Weighted clusters for the transverse-field Ising ferromagnet on a 1/4-depleted square lattice, J = (−1, −0.5, −0.3, −1), h = 0.8

Spins 1/2 with Pauli matrices X, Y, Z sit on an infinite square lattice with 1/4 of its sites removed. Its 2D cell has six sites (A, B1, B2, C, D1, D2), and C(1,0) is C shifted by (1,0) cells. Each cell's eight bonds form four symmetry classes:
class 1, J₁ = −1: A–C, A–C(1,0) (making chains)
class 2, J₂ = −0.5: B1–B2, B1–B2(−1,0) (making chains)
class 3, J₃ = −0.3: B1–D1, B2–D2(0,−1) (making dimers)
class 4, J₄ = −1: A–D1, A–D2 (making three-site paths)
H = Σ J ZᵢZⱼ − h Σ Xᵢ counts each bond once, with h = 0.8. Bound the ground-state energy per site, e.

Bounds are rounded outwards (lower ones down, upper ones up). Gaps and percentages come from the printed numbers.

Let z₁, z₂, z₃, z₄ be the means of ⟨ZZ⟩ over each class and x(A), x(B), x(C), x(D) those of ⟨X⟩ over each letter's sites. Then e = −(1/3)z₁ − (1/6)z₂ − 0.1 z₃ − (1/3)z₄ − (2/15)x(A) − (4/15)x(B) − (2/15)x(C) − (4/15)x(D). A site's X term anticommutes with its half of its bonds, of norm 2 at an A site, 0.65 at a B site, 1 at a C site and 0.65 at a D site. Their squares add, so e ≥ −(1/6)√(0.8² + 2²) − (1/3)√(0.8² + 0.65²) − (1/6)√(0.8² + 1²) − (1/3)√(0.8² + 0.65²) ≥ −1.2597.

Any state bounds e from above. These repeat a unit along the given cell vectors, perhaps with commuting or disjoint gates on top, so that interval arithmetic can evaluate them on the infinite lattice.
optimized unit | repeated by | e ≤
six unentangled spins | (1,0) (0,1) | −1.1325
six spins with 8 commuting gates exp(−iθSᶻSᶻ), one a bond, in local axes | (1,0) (0,1) | −1.1377
one 16-site and one 8-site cluster | (4,0) (1,1) | −1.1367
one 16-site and one 8-site cluster joined by five 4-site gates | (3,1) (1,−1) | −1.1380

For Anderson's cluster bound, spread one cell's total couplings, −2 for z₁, −1 for z₂, −0.6 for z₃, −2 for z₄, −0.8 for x(A), −1.6 for x(B), −0.8 for x(C) and −1.6 for x(D), over the matching terms in a cluster, to make an operator W. Averaged over its symmetry copies, ⟨W⟩ = 6e in the ground state, so e ≥ λ/6 for its lowest eigenvalue λ. The weights can be tuned, and other terms added with weights that cancel over equivalent places, since neither changes that average. These are four of 26 clusters tried with tuned weights, each the best trade-off of bound and simplicity in its size range, except III, picked as a weaker contrast:
I, D1 with its two neighbours and six further sites: D1, A, B1, B2, B2(−1,0), C, C(1,0), A(1,0), A(−1,0)
II, D1 with its two neighbours and seven further sites: D1, A, B1, D2, B2, B2(−1,0), C, C(1,0), A(1,0), A(−1,0)
III, a class-1 bond with its four neighbours and five further sites: A, C, A(−1,0), C(1,0), C(−1,0), D1, D2, B1, B2(0,1), B1(0,1), B2(−1,0)
IV, D1 with its two neighbours and ten further sites: D1, A, B1, D2, B2(0,1), B2, B2(−1,0), C, C(1,0), A(1,0), A(−1,0), B1(1,0), B1(−1,0)

The table has certified lower bounds on e, with the number of free weights in brackets. The gap is from a row's best bound to the best trial state's energy, relative to that energy's magnitude, 1.1380.
cluster | sites | bonds by class | equal weights | tuned weights | added pair terms | added three-site terms | gap | seconds
I | 9 | 4+2+1+1 | −1.1675 | −1.1430 (3) | −1.1429 (8) | −1.1429 (19) | 0.43% | 0.3
II | 10 | 4+2+1+2 | −1.1689 | −1.1416 (5) | −1.1410 (18) | −1.1410 (73) | 0.26% | 4
III | 11 | 4+2+2+2 | −1.1586 | −1.1482 (7) | −1.1479 (31) | not run | 0.87% | 1
IV | 13 | 4+4+2+2 | −1.1639 | −1.1400 (9) | −1.1389 (50) | not run | 0.079% | 25
On IV, tuned weights close 92% of the gap from −1.1639 and added pair terms 4.2%. The 10 sites of II beat the 11 of III by 0.0069.

Number the sites of II from 1 to 10. Each row's terms share its weight evenly.
for | terms | equal weight | mean in a ground state of that W | tuned weight
z₁ | 2–7, 2–8 | −1 | 0.870 | −1.65
z₁ | 7–10, 8–9 | −1 | 0.779 | −0.35
z₂ | 3–5, 3–6 | −1 | 0.570 | −1
z₃ | 1–3 | −0.6 | 0.733 | −0.6
z₄ | 1–2 | −1 | 0.854 | −1.37
z₄ | 2–4 | −1 | 0.769 | −0.63
x(A) | 2 | −4/15 | 0.150 | −0.73
x(A) | 9, 10 | −8/15 | 0.562 | −0.07
x(B) | 3 | −8/15 | 0.520 | −1.06
x(B) | 5, 6 | −16/15 | 0.799 | −0.54
x(C) | 7, 8 | −0.8 | 0.445 | −0.8
x(D) | 1 | −0.8 | 0.498 | −1.18
x(D) | 4 | −0.8 | 0.635 | −0.42
Equal weights let x(B) be 0.520 on site 3 but 0.799 on the equivalent site 5. Tuning gives these two terms the weights −1.1 and −0.27, and both means become 0.680 in a mixture of the tuned W's lowest states. With these rounded weights, interval Cholesky factorization proves W ≥ −6.8496, so e ≥ −1.1416.

That optimum still tells apart operators that the lattice makes equivalent. Added terms equalize the set below, the best of up to four tried, using one of the 13 further free weights.
added terms | mean beforehand | weight
Y₁Y₂ | −0.076 | −0.15
Y₂Y₄ | −0.045 | 0.15
The 13 earlier weights are now −1.59, −0.41, −1, −0.6, −2, 0, −0.72, −0.08, −1.06, −0.54, −0.8, −1.6, 0. With this rounding, W ≥ −6.8474, so e ≥ −1.1413, a gain of 0.0003. The table's −1.1410 comes from a separate certificate, with all 18 free weights tuned to seven decimals.

The best lower bound is the table's entry for IV with added pair terms, whose certificate isn't printed. So −1.1389 ≤ e ≤ −1.1380. Quantum Monte Carlo on 864 sites at temperature 1/10 gives an uncertified −1.1385 ± 0.0003.

Retuning cluster II, without added terms, at other values of h gives these bounds, beside some of its uncertified means:
h | e ≥ | x(A) | x(B) | x(C) | x(D)
0.2 | −0.9462 | 0.05 | 0.16 | 0.10 | 0.15
0.4 | −0.9846 | 0.11 | 0.32 | 0.20 | 0.30
0.6 | −1.0495 | 0.17 | 0.50 | 0.29 | 0.44
1 | −1.2608 | 0.38 | 0.82 | 0.52 | 0.71
1.2 | −1.4039 | 0.54 | 0.90 | 0.65 | 0.81
1.6 | −1.7391 | 0.76 | 0.96 | 0.84 | 0.92
Used as a trial state at another h, the original ground state has energy e + (−(1/6)x(A) − (1/3)x(B) − (1/6)x(C) − (1/3)x(D))(h − 0.8), which can't be below that row's bound. Since e ≤ −1.1380, h = 1 gives (1/6)x(A) + (1/3)x(B) + (1/6)x(C) + (1/3)x(D) ≤ (−1.2608 + 1.1380)/(−0.2) ≤ 0.614 and h = 0.6 gives (1/6)x(A) + (1/3)x(B) + (1/6)x(C) + (1/3)x(D) ≥ (−1.0495 + 1.1380)/0.2 ≥ 0.442.